Casimir bounds for Fe₆ as a sawtooth ring of 3 triangles

All 6 sites are Fe³⁺ (s = 5/2). H = Σ J Sᵢ·Sⱼ over 9 bonds (model values, cm⁻¹):
J = 30 on 1–3, 1–5, 3–5
J = 10 on 1–2, 1–6, 2–3, 3–4, 4–5, 5–6
Bound E₀, the lowest of its 46,656 energies, by splitting H into solvable pieces.

Bounds are rounded outwards (lower ones down, upper ones up). Gaps, the slack and its shares come from the printed numbers.

If H is a sum of pieces, E₀ is at least the sum of their lowest eigenvalues. S(A) sums the spins on the sites A, so S(A)² = Σ s(s+1) + 2Σ Sᵢ·Sⱼ. Two such spins of sizes a and b, coupled to c (written a ⊗ b → c), have S(A)·S(B) = [c(c+1) − a(a+1) − b(b+1)]/2. Images are under the 6 symmetries generated by (2 6)(3 5) and (1 3)(4 6).

Minimizing each bond, E₀ ≥ −6×10×(5/2)×(5/2 + 1) − 3×30×(5/2)×(5/2 + 1) = −1312.5. That would need S₁·S(2,3,5,6) = −4×8.75 = −35, below its minimum −27.5.

A star is a site with some of its neighbours. A linear program shares the couplings among stars:
  5 S₁·S(2,3,5,6) ≥ −5×(5/2)×(10 + 1) = −137.5; likewise S₃·S(1,2,4,5) and S₅·S(1,3,4,6)
  5 S₁·S(2,3,5) ≥ −5×(5/2)×(15/2 + 1) = −106.25; likewise S₁·S(3,5,6), S₃·S(1,2,5), S₃·S(1,4,5), S₅·S(1,3,4) and S₅·S(1,3,6)
Pairs in several pieces get their full J: 2×5 = 10 on 1–2; 6×5 = 30 on 1–3 (and pairs equivalent by symmetry). So E₀ ≥ −3×137.5 − 6×106.25 = −1050. No weights do better: ⟨Sᵢ·Sⱼ⟩ = −6.25 on 1–2, 1–6, 2–3, 3–4, 4–5, 5–6; −7.5 on 1–3, 1–5, 3–5 obeys all such inequalities at this energy. But it makes S(1,3,5)² = 26.25 + 2×(−3×7.5) = −18.75, below its minimum 0.75.

Adding triangles:
  5 S(1,2,3)² ≥ 5×(1/2)×(3/2) = 3.75; likewise S(1,5,6)² and S(3,4,5)²
  10 S(1,3,5)² ≥ 10×(1/2)×(3/2) = 7.5
Pairs in several pieces get their full J: 20 + 10 = 30 on 1–3 (and pairs equivalent by symmetry). Subtract the squares' s(s+1) terms, 75×8.75 = 656.25. So E₀ ≥ 3×3.75 + 7.5 − 656.25 = −637.5. Bicliques such as S(1,3)·S(2,5) gain nothing.

S(A)², S(B)² and S(A)·S(B) commute, so mixed pieces are solvable too, bonded or not:
  (180/91) S₁·S(2,3,5,6) + (75/182) S(2,3,5,6)² is least at 5/2 ⊗ 6 → 7/2: (180/91)×(−35/2) + (75/182)×42 = −225/13 [3 images]
  −(75/91) S(1,2)·S(4,5) + (125/364) S(1,2)² + (125/364) S(4,5)² is least at 5 ⊗ 5 → 10: −(75/91)×25 + (125/364)×30 + (125/364)×30 = 0 [3 images]
  (1185/182) S(1,3)·S(2,5) + (1185/182) S(1,3)² is least at 3 ⊗ 5 → 2: (1185/182)×(−18) + (1185/182)×12 = −3555/91 [3 images]
Pairs in several pieces get their full J: 1185/182 + 180/91 + 75/91 + 125/182 = 10 on 1–2; 1185/91 + 2×1185/182 + 2×180/91 + 75/91 − 75/91 = 30 on 1–3; 2×75/91 − 2×75/91 = 0 on 1–4; 75/91 − 75/91 = 0 on 2–4 (and pairs equivalent by symmetry). Subtract the squares' s(s+1) terms, (4380/91)×(35/4) = 5475/13. So E₀ ≥ −3×225/13 − 3×3555/91 − 5475/13 = −53715/91.

Any state's mean energy bounds E₀ from above. A collinear state with 2, 5 down frustrates 1–3, 1–6, 3–4 and gives −2×187.5 − 4×62.5 + 2×62.5 + 187.5 = −312.5. In a coupled state Sᵢ acts as gᵢS(A) (projection theorem), with g = 1 at first. Joining A to B adds the energy K times the product S(A)·S(B), where K = Σ J gᵢgⱼ over the bonds between them:
  Align S(1,4) to 5: g = 1/2.
  Align S(2,5) to 5: g = 1/2.
  Align S(3,6) to 5: g = 1/2.
  S(1,4) with S(2,5), 5 ⊗ 5 → 5: product (30 − 30 − 30)/2 = −15, K = 2×10×(1/2)×(1/2) + 30×(1/2)×(1/2) = 12.5, energy −187.5; g scales by 1/2 and 1/2.
  S(1,2,4,5) with S(3,6), 5 ⊗ 5 → 0: product (0 − 30 − 30)/2 = −30, K = 2×30×(1/4)×(1/2) + 4×10×(1/4)×(1/2) = 12.5, energy −375.
So E₀ ≤ −187.5 − 375 = −562.5, with S = 0.

method | certified E₀ | relative gap to −564.68
9 bonds | ≥ −1312.50 | 132%
+ 36 stars | ≥ −1050.00 | 86%
+ 4 triangles | ≥ −637.50 | 13%
+ 3 bicliques | ≥ −637.50 | 13%
9 pieces as above | ≥ −590.28 | 4.5%
SDP, ⟨O†O⟩ ≥ 0 for O linear in the spins (4 moments, <0.1 s) | ≥ −656.26 | 16%
SDP, O quadratic (30 moments, <0.1 s) | ≥ −565.79 | 0.20%
collinear | ≤ −312.50 | 45%
coupled | ≤ −562.50 | 0.39%
diagonalization (blocks ≤ 609, 0.6 s) | −564.69 to −564.68 | 0

Uncertified ⟨Sᵢ·Sⱼ⟩, averaged over images, in the ground state (coupled state in brackets): −3.59 (−3.75) on 1–2, −3.88 (−3.75) on 1–3. The last split's slack, −564.68 + 590.28 = 25.6, divides among its pieces by how far their means in that state (from unrounded correlations) exceed their minima:
piece | mean | minimum | share with images
(1185/182) S(1,3)·S(2,5) + (1185/182) S(1,3)² | −33.88 | −3555/91 | 61%
−(75/91) S(1,2)·S(4,5) + (125/364) S(1,2)² + (125/364) S(4,5)² | 3.28 | 0 | 38%
(180/91) S₁·S(2,3,5,6) + (75/182) S(2,3,5,6)² | −17.24 | −225/13 | 1%

Diagonalization finds S = 0 for the ground state. It puts other total spins, led by 1, above −560.69, so at least 3.99 cm⁻¹ higher.